Frustrating spins 3/2 on a 5-site fragment of the triangular lattice

All 5 sites have spin s = 3/2. H = Σ J Sᵢ·Sⱼ over 6 bonds:
J = 1 on 1–2, 2–3, 3–4, 3–5
J = x on 1–3, 2–4
As x rises from 0, bound the first point x* at which the ground state's total spin changes.

Bounds are rounded outwards (lower ones down, upper ones up), and the intercepts and slopes of the states' lines are rounded up.

Write H = A + xB. For x ≤ 0, Lieb–Mattis applies to the sublattices {1,3} and {2,4,5}, of spins 2×3/2 = 3 and 3×3/2 = 9/2, so S = 3/2. Let E be the lowest energy with S = 3/2, and F that of the other 7 sectors. Certified diagonalization (<0.1 s) gives, at x = 0:
S | multiplets | energy ≥ | slope ⟨B⟩ ≤
1/2 | 20 | −9.899 | 3.471
3/2 | 34 | −11.353 | 4.071
5/2 | 36 | −10.554 | 3.124
7/2 | 30 | −9.045 | 2.446
9/2 | 20 | −6.540 | 2.026
The 3 sectors left out have energy ≥ −2.452.

Split B into solvable pieces:
  S₁·S₃ ≥ −(3/2)×(3/2 + 1) = −3.75
  S₂·S₄ ≥ −(3/2)×(3/2 + 1) = −3.75
So B ≥ −3.75 − 3.75 = −7.5. By Weyl, F ≥ −10.554 − 7.5x while E's state at x = 0 gives E ≤ −11.352 + 4.071x, so x* ≥ 0.798/11.571 ≥ 0.0689.

E and F are concave, so they lie above their chords and below their states' lines ⟨A⟩ + x⟨B⟩. The spin holds while one of E's lines is under F's chords, and has changed once one of F's lines is under E's chords.
x = 2: E ≥ −18.089 with line −5.082 − 6.502x, and F ≥ −16.139 (S = 1/2) with line −4.037 − 6.05x.
  −11.352 + 4.071x minus F's chord is −0.798 at 0 and 12.929 at 2, so x* ≥ 2×0.798/13.727 ≥ 0.11.
x = 1: E ≥ −12.001 with line −6.599 − 5.399x, and F ≥ −11.001 (S = 5/2) with line −6.973 − 4.026x.
  −11.352 + 4.071x minus F's chord is −0.798 at 0 and 3.72 at 1, so x* ≥ 1×0.798/4.518 ≥ 0.17.
x = 0.5: E ≥ −9.981 with line −9.501 − 0.957x, and F ≥ −9.703 (S = 5/2) with line −9.456 − 0.493x.
  −11.352 + 4.071x minus F's chord is −0.798 at 0 and 0.3865 at 0.5, so x* ≥ 0.5×0.798/1.1845 ≥ 0.33.
x = 0.2: E ≥ −10.577 with line −11.296 + 3.598x, and F ≥ −10.007 (S = 5/2) with line −10.455 + 2.246x.
  [0.2, 0.5] is safe: at worst, where two of E's lines meet at 1.795/4.555, −9.878 < −9.811.
  [0.5, 1] is safe: at worst, where two of E's lines meet at 2.902/4.442, −10.126 < −10.101.
  [1, 2] is safe: at worst, at 1, −11.998 < −11.001.

So S = 3/2 for every x up to 2, and x* is larger, if it exists. Classical spins start to cant near 0.333. Further diagonalization finds a ground state with S = 3/2 at x = 3, 5 and 10.